16 repelling beads joined by 15 springs into a star with arms of 1, 2, 3, 3, 3 and 3 springs

Classical beads a to p move in three dimensions. Each of the springs ab, bc, cd, de, df, dh, dk, dn, fg, hi, ij, kl, lm, no, op has the energy r²/2, and each of the 120 pairs of beads adds 1/r², r being their distance. Springs can cross. Enclose the lowest energy E₀.

Bounds are rounded outwards (lower ones down, upper ones up), the best c down, and energies in other dimensions up. Unless stated otherwise, gaps come from the printed bounds, and shares of the gap are rounded so that they add up.

For any w > 0, 1/r² ≥ m(w) − wr²/2 with m = √(2w), and equality at w = 2/r⁴. Giving each pair a weight w leaves Σ m(w) plus a quadratic form in the positions, with the matrix Ω = L − L(w), where L is the springs' graph Laplacian and L(w) that of the weights. So Ω ⪰ 0 proves E₀ ≥ Σ m(w).

Equal weights. The degrees are 1, 2, 2, 6, 1, 2, 1, 2, 2, 1, 2, 2, 1, 2, 2, 1, and det(λ − L) = λ(λ³ − 5λ² + 6λ − 1)³(λ⁶ − 15λ⁵ + 78λ⁴ − 183λ³ + 202λ² − 98λ + 16). Its lowest nonzero root, 0.19806, must cover the eigenvalue 16w of L(w), so w = 0.01237 (rounded down) and E₀ ≥ 18.87.

Paths. There are 15, 24, 29, 30, 16, 6 pairs at graph distances D = 1, 2, 3, 4, 5, 6. Try w = c/D⁴. By Cauchy–Schwarz a pair's r² is at most D times the sum of r² along a shortest path, so it loads each spring there by c/D³, shared equally among such paths. The loads, divided by c, are
cd dh dk dn: 1 + 6/8 + 10/27 + 12/64 + 7/125 + 3/216 = 2.3778
df: 1 + 6/8 + 9/27 + 8/64 + 4/125 = 2.2403
de: 1 + 5/8 + 5/27 + 4/64 = 1.8727
bc hi kl no: 1 + 2/8 + 6/27 + 9/64 + 7/125 + 3/216 = 1.6827
fg: 1 + 1/8 + 5/27 + 4/64 + 4/125 = 1.4047
ab ij lm op: 1 + 1/8 + 1/27 + 5/64 + 4/125 + 3/216 = 1.2861
Loads up to 1 keep Ω ⪰ 0, so c ≈ 0.4206. The unrounded c gives m ≈ 0.9171, 0.2293, 0.1019, 0.0573, 0.0367, 0.0255 and E₀ ≥ 24.67. Testing Ω directly allows c = 0.5677, for 28.66.

Free weights. E is convex in the Gram matrix of the beads, so its minimum in 15 dimensions is easy to find, and its unrounded distances give the best w, here rounded down.
pairs | D | r | w | m | r in 3D
ab ij lm op | 1 | 1.263 | 0.785 | 1.2530 | 1.26
bc hi kl no | 1 | 1.378 | 0.555 | 1.0536 | 1.38
cd dh dk dn | 1 | 1.619 | 0.29 | 0.7616 | 1.65
de | 1 | 1.432 | 0.475 | 0.9747 | 1.43
df | 1 | 1.571 | 0.328 | 0.8099 | 1.57
fg | 1 | 1.298 | 0.703 | 1.1857 | 1.30
ac hj km np | 2 | 2.641 | 0.0411 | 0.2867 | 2.65
bd di dl do | 2 | 2.997 | 0.0248 | 0.2227 | 3.03
ce eh ek en | 2 | 2.307 | 0.0705 | 0.3755 | 2.12
cf fh fk fn | 2 | 2.474 | 0.0534 | 0.3268 | 2.33
ch ck cn hk hn kn | 2 | 2.548 | 0.0474 | 0.3079 | 2.32–3.29
dg | 2 | 2.869 | 0.0295 | 0.2429 | 2.87
ef | 2 | 2.288 | 0.0729 | 0.3818 | 2.99
ad dj dm dp | 3 | 4.259 | 0.00607 | 0.1102 | 4.29
be ei el eo | 3 | 3.480 | 0.0136 | 0.1649 | 3.26
bf fi fl fo | 3 | 3.649 | 0.0112 | 0.1497 | 3.50
bh bk bn ci cl co hl ho ik in ko ln | 3 | 3.736 | 0.0102 | 0.1428 | 3.44–4.67
cg gh gk gn | 3 | 3.571 | 0.0122 | 0.1562 | 3.38
eg | 3 | 3.389 | 0.0151 | 0.1738 | 4.29
ae ej em ep | 4 | 4.652 | 0.00427 | 0.0924 | 4.43
af fj fm fp | 4 | 4.820 | 0.0037 | 0.0860 | 4.67
ah ak an cj cm cp hm hp jk jn kp mn | 4 | 4.913 | 0.00343 | 0.0828 | 4.59–5.93
bg gi gl go | 4 | 4.545 | 0.00468 | 0.0967 | 4.30
bi bl bo il io lo | 4 | 4.732 | 0.00398 | 0.0892 | 4.28–6.05
ag gj gm gp | 5 | 5.587 | 0.00205 | 0.0640 | 5.33
ai al ao bj bm bp im ip jl jo lp mo | 5 | 5.786 | 0.00178 | 0.0597 | 5.24–7.31
aj am ap jm jp mp | 6 | 6.738 | 0.00097 | 0.0440 | 6.06–8.57
Ω has the diagonal 0.139, 0.558, 0.795, 3.884, 0.084, 0.623, 0.177, 0.795, 0.558, 0.139, 0.795, 0.558, 0.139, 0.795, 0.558, 0.139, and exact elimination finds only the positive pivots 0.139, 0.226, 0.138, 0.783, 0.002, 0.459, 0.002, 0.535, 0.257, 0.0007, 0.429, 0.241, 0.0007, 0.110, 0.007. So E₀ ≥ 30.63. Weights of 14 digits (0.03 s) give 30.66, and with the best of 150 descents in 3D,
30.66 ≤ E₀ ≤ 31.08.

Relative to the upper bound, the gap is 39% with equal weights, 21% with paths, 7.8% with the best c and 1.4% with free weights. The relaxed optimum spans 5 dimensions (numerically), with Σx² = 37.1, 37.1, 37.1, 15.5, 3.18 along its principal axes. The trial has Σx² = 60.4, 60.4, 13.2. Of the gap, from unrounded values, 0.2% is the quadratic form Ω, and the tangents lose 99.8%, led by the rows of ch (24.9%), bh (17.7%) and ef (13.7%). The best energies found in 1D (73.68) and in 2D (32.48) obey the same bound.